Critical couplings of the well (e^(−r) + 8e^(−10r))/r, from Birman–Schwinger traces

In the continuum in three dimensions, H = −∇² − g v(r) (ħ = 1, mass ½), with v(r) = (e^(−r) + 8e^(−10r))/r. Bound states with ℓ = 0 appear at couplings g₁ < g₂ < …. Bound the first two from the sums Tₙ = Σⱼ gⱼ⁻ⁿ, then repeat for ℓ = 1 and for ℓ = 2.

Bounds are rounded outwards (lower ones down, upper ones up). Percentages come from the printed numbers.

At zero energy the radial function is f, with f″ + 2f′/r = −g v f and f(0) = 1. It decays when the Jost function D(g) = f(∞) vanishes. Expanding f = Σ(−g)ⁿfₙ gives f₀ = 1 and fₙ₊₁(r) = ∫₀^r s v(s) [1 − s/r] fₙ(s) ds, and these nested integrals were enclosed with piecewise Taylor polynomials in 0.4 s. With D = Σ(−g)ⁿdₙ:

d₁ = ∫ r v dr = 9/5 = 1.8
d₂ ≈ 1.148926, d₃ ≈ 0.3709407, d₄ ≈ 0.07184763, d₅ ≈ 0.009249144, d₆ ≈ 0.0008473965

Decimals are shown rounded, and later steps use unrounded values. D is the determinant Π(1 − g/gⱼ) of a positive kernel, so T₁ = d₁, T₂ = d₁T₁ − 2d₂, and so on by Newton's identities:

T₂ ≈ 3.2400000 − 2.2978511 ≈ 0.9421489
T₃ ≈ 1.6958680 − 2.0680660 + 1.1128221 ≈ 0.7406241
T₄ ≈ 1.333123326 − 1.082458925 + 0.667693268 − 0.287390522 ≈ 0.6309671
T₅ ≈ 0.5512203, T₆ ≈ 0.4858628

Positivity means Tₙ^(−1/n) < g₁ < Tₙ₋₁/Tₙ. By Bonferroni's inequalities, the first zero of D cut off at order n is a lower bound for odd n and an upper one for even n. A validated node count gives 1.128462 < g₁ < 1.128463, and brackets give each printed bound's relative error, from the middle of that interval.

n | Tₙ^(−1/n) | Tₙ₋₁/Tₙ | zero at order n
1 | 0.55 (51%) | none | 0.55 (51%)
2 | 1.030 (8.7%) | 1.92 (70%) | none
3 | 1.105 (2.1%) | 1.28 (13%) | 0.96 (15%)
4 | 1.1220 (0.57%) | 1.174 (4.0%) | 1.218 (7.9%)
5 | 1.1265 (0.17%) | 1.145 (1.5%) | 1.1228 (0.50%)
6 | 1.12784 (0.055%) | 1.1346 (0.54%) | 1.12893 (0.041%)

Four traces also define a 2×2 Ritz problem, (T₁ − gT₂)(T₃ − gT₄) = (T₂ − gT₃)², or g² − 9.533162g + 9.696765 = 0. Its roots G₁ ≈ 1.15777 and G₂ ≈ 8.3754 give g₁ ≤ 1.158, 1.5 times closer than T₃/T₄, and g₂ ≤ 8.38. Taking G₂⁻⁴ ≈ 0.000203 out of T₄ raises that trace's bound from 1.122014 to g₁ ≥ 1.122104, which removes 1.4% of its error. Taking G₁⁻² ≈ 0.74603 out of T₂ gives g₂ ≥ 2.25, which is 23% below the node count's g₂ ≈ 2.9273.

For ℓ = 1, the kernel is [1 − (s/r)³]/3:
d₁ = ∫ r v dr/3 = 3/5 = 0.6
d₂ ≈ 0.1603922, d₃ ≈ 0.02562592, d₄ ≈ 0.002771268
T₂ ≈ 0.36000000 − 0.32078431 ≈ 0.03921569
T₃ ≈ 0.023529414 − 0.096235293 + 0.076877773 ≈ 0.004171894
T₄ ≈ 0.0025031366 − 0.0062898891 + 0.0153755546 − 0.0110850735 ≈ 0.0005037286
Then g² − 59.00898g + 410.8632 = 0, so 6.67 ≤ g₁ ≤ 8.07 and, from T₄, 7.8 ≤ g₂ ≤ 51.0.

For ℓ = 2, the kernel is [1 − (s/r)⁵]/5:
d₁ = ∫ r v dr/5 = 9/25 = 0.36
d₂ ≈ 0.06050302, d₃ ≈ 0.006341781, d₄ ≈ 0.0004673942
T₂ ≈ 0.129600000 − 0.121006038 ≈ 0.008593962
T₃ ≈ 0.0030938264 − 0.0217810868 + 0.0190253430 ≈ 0.0003380826
T₄ ≈ 0.00012170973 − 0.00051996065 + 0.00228304116 − 0.00186957662 ≈ 0.00001521362
Then g² − 156.3615g + 2909.837 = 0, so 16.0 ≤ g₁ ≤ 21.6 and, from T₄, 17.5 ≤ g₂ ≤ 135.

In these two cases node counts give g₁ ≈ 7.1632 and 18.475, and g₂ ≈ 10.044 and 22.121, so g₂/g₁ goes from 2.59 to 1.40 and 1.20. Bargmann's 1/T₁ now falls short of g₁ by 77% and 85%, and T₂^(−1/2) by 30% and 42%. Since 8.38 < 16.0, the second ℓ = 0 level binds before the first ℓ = 2 level.